Lehmann's bounds on three ¹A₁ levels of Be₂H⁷⁺ (equilateral triangle, R = 0.5 bohr)

Two electrons move in the continuum around fixed nuclei: Be(1), Be(2) and H form an equilateral triangle of side R, where R = 0.5. In atomic units Ĥ = h₁ + h₂ + 1/r₁₂, with h = −∇²/2 − 4/r_Be(1) − 4/r_Be(2) − 1/r_H. Energies omit the nuclear repulsion, 2·4/0.5 + 16/0.5 = 48. The point group is C2v, with Be(1) at (0, 0.25, −0.05), Be(2) at (0, −0.25, −0.05) and H at (0, 0, 0.38). In the sector ¹A₁ (totally symmetric), the levels are E₀ ≤ E₁ ≤ …, with each multiplet counted once. Enclose the lowest few together.

Energy bounds are rounded outwards (lower ones and ρ down, upper ones up), and certified gaps are rounded up. Heights above E₀ and their percentages come from the printed bounds.

The states of h below −1.94 are counted by the eigenvalues above 1 of its Birman–Schwinger kernel. Expanding that in 1950 Sturmians, with a bound on the rest, shows that eigenvalue number 31 is at most 0.94, so there are only 30: 13×a₁ + 7×b₂ + 7×b₁ + 3×a₂. Gaussian orbitals |i⟩ approximate those, and 4×a₁ + 2×b₂ + a₂ + 2×b₁ more allow for correlation. Bounds on their residuals prove h ≥ Σ eᵢ|i⟩⟨i| − 1.94(1 − P), where P projects on all 39. These are the main ones used below, with their radius about the centre of charge, their mean inverse distance from each kind of centre (which shows where they sit) and their e:

orbital | √⟨r²⟩ | ⟨1/r_Be(1)⟩ | ⟨1/r_H⟩ | e
1a₁ | 0.381 | 3.42 | 2.21 | −19.788
1b₂ | 0.530 | 3.02 | 1.73 | −12.391
2a₁ | 0.713 | 1.69 | 2.25 | −8.873
3a₁ | 1.1 | 1.31 | 1.10 | −6.861
4a₁ | 1.2 | 1.14 | 1.09 | −4.795
5a₁ | 1.3 | 0.92 | 0.96 | −4.321
6a₁ | 1.6 | 0.82 | 0.95 | −4.093

Without repulsion a configuration has its bare energy, the sum of its e. A state with an electron outside P is only known to lie above −19.788 − 1.94 = −21.728, a ceiling on every bound from these orbitals. Bazley's projection restores part of the repulsion: by Cauchy–Schwarz, 1/r₁₂ is at least the operator that is (Q r₁₂ Q)⁻¹ on a set Q of configurations and 0 elsewhere, so that replacement lowers every level.

Alone in Q, a configuration is lifted by 1/⟨r₁₂⟩, which is less than its true ⟨1/r₁₂⟩, while the others stay at their bare energies. The lowest few are:

sector | configuration | bare | ⟨r₁₂⟩ | bare + 1/⟨r₁₂⟩ | ⟨1/r₁₂⟩
¹A₁ | (1a₁)² | −19.788 − 19.788 = −39.576 | 0.4895 | −37.53 | 2.68
¹A₁ | 1a₁ 2a₁ | −19.788 − 8.873 = −28.661 | 0.6977 | −27.23 | 1.88
¹A₁ | 1a₁ 3a₁ | −19.788 − 6.861 = −26.649 | 1.029 | −25.68 | 1.33
¹A₁ | (1b₂)² | −12.391 − 12.391 = −24.782 | 0.6711 | −23.29 | 2.11
¹A₁ | 1a₁ 4a₁ | −19.788 − 4.795 = −24.583 | 1.122 | −23.69 | 1.13
¹A₁ | 1a₁ 5a₁ | −19.788 − 4.321 = −24.109 | 1.273 | −23.32 | 0.941
¹A₁ | 1a₁ 6a₁ | −19.788 − 4.093 = −23.881 | 1.582 | −23.25 | 0.860

That projection supplies a ρ ≤ Eₙ. Take the lowest n Ritz functions ψ of K correlated Gaussians, with upper bounds λ and residuals r = (Ĥ − λ)ψ. If their matrix of (Ĥ − x)(Ĥ − ρ) has k negative eigenvalues, then at least k levels lie between x and ρ, so Eₙ₋ₖ > x. That is Lehmann's bound. Even with half its kinetic energy, h is certified to stay above −29. So with T the electrons' kinetic energy and any s > 0, Ĥ + c ≥ (T + s)/2 for c = 58 + s/2. Dividing the product by Ĥ + c gives a weighted bound, in which (ρ + c)μ takes the place of ‖r‖² when x is near λ, for a certified μ ≥ 2⟨r|(T + s)⁻¹|r⟩. For comparison, "one by one" estimates the gap from applying that to single functions from the top down, each taking as its ρ the better of the result for the level above and Bazley's bound on it.

¹A₁ has 17·18/2 (a₁⊗a₁) + 9·10/2 (b₂⊗b₂) + 9·10/2 (b₁⊗b₁) + 4·5/2 (a₂⊗a₂) = 253 configurations. With Q made from the lowest orbitals:

orbitals | size of Q | E₀ ≥ | E₁ ≥ | E₂ ≥ | E₃ ≥
1 | 1 | −37.533 | −28.661 | −26.649 | −24.782
2 | 2 | −37.465 | −28.661 | −26.649 | −24.583
3 | 4 | −37.451 | −27.224 | −26.649 | −24.583
4 | 5 | −37.441 | −27.224 | −26.649 | −24.583
6 | 10 | −37.379 | −27.222 | −25.617 | −24.583
9 | 18 | −37.378 | −27.207 | −25.615 | −24.109
13 | 34 | −37.370 | −27.149 | −25.613 | −23.698
30 | 153 | −37.343 | −27.125 | −25.557 | −23.664
34 | 187 | −37.329 | −27.085 | −25.554 | −23.641
39 | 253 | −37.157 | −26.976 | −25.441 | −23.624

Take n = 3, ρ = −23.624, s = 10 and c = 63. In brackets is each Ritz value's gap to its weighted lower bound, with both rounded outwards:

K | λ₀ | λ₁ | λ₂ | seconds
12 | −36.902 (0.581) | −26.689 (4.700) | −25.280 (4.391) | 1
24 | −36.973 (0.139) | −26.839 (1.208) | −25.359 (1.068) | 2.1
48 | −36.988 (0.030) | −26.878 (0.238) | −25.376 (0.224) | 5.3
96 | −36.9916 (0.0048) | −26.885 (0.034) | −25.380 (0.039) | 15
192 | −36.99222 (0.00056) | −26.8865 (0.0041) | −25.3814 (0.0056) | 45
384 | −36.992283 (0.000071) | −26.88664 (0.00076) | −25.38157 (0.00075) | 170

At K = 384, the certified gaps compare with the estimates from the matrix's diagonal alone:

level | ‖r‖²/(ρ − λ) | unweighted gap | μ(ρ + c)/(ρ − λ) | weighted gap | one by one
E₀ | 2.31/13.368283 ≈ 0.17 | 0.18 | 2.38×10⁻⁵·39.376/13.368283 ≈ 7.0×10⁻⁵ | 0.000071 | 8.5×10⁻⁵
E₁ | 1.82/3.26264 ≈ 0.56 | 0.56 | 6.24×10⁻⁵·39.376/3.26264 ≈ 0.00075 | 0.00076 | 0.0016
E₂ | 1.74/1.75757 ≈ 0.99 | 1.0 | 3.28×10⁻⁵·39.376/1.75757 ≈ 0.00073 | 0.00075 | 0.00073

level | leading configurations (uncertified) | best enclosure | height above E₀
E₀ | (1a₁)² over 99% | [−36.992354, −36.992283] | —
E₁ | 1a₁ 2a₁ 98% | [−26.88740, −26.88664] | [10.104883, 10.105714] (±0.0041%)
E₂ | 1a₁ 3a₁ 98% | [−25.38232, −25.38157] | [11.609963, 11.610784] (±0.0035%)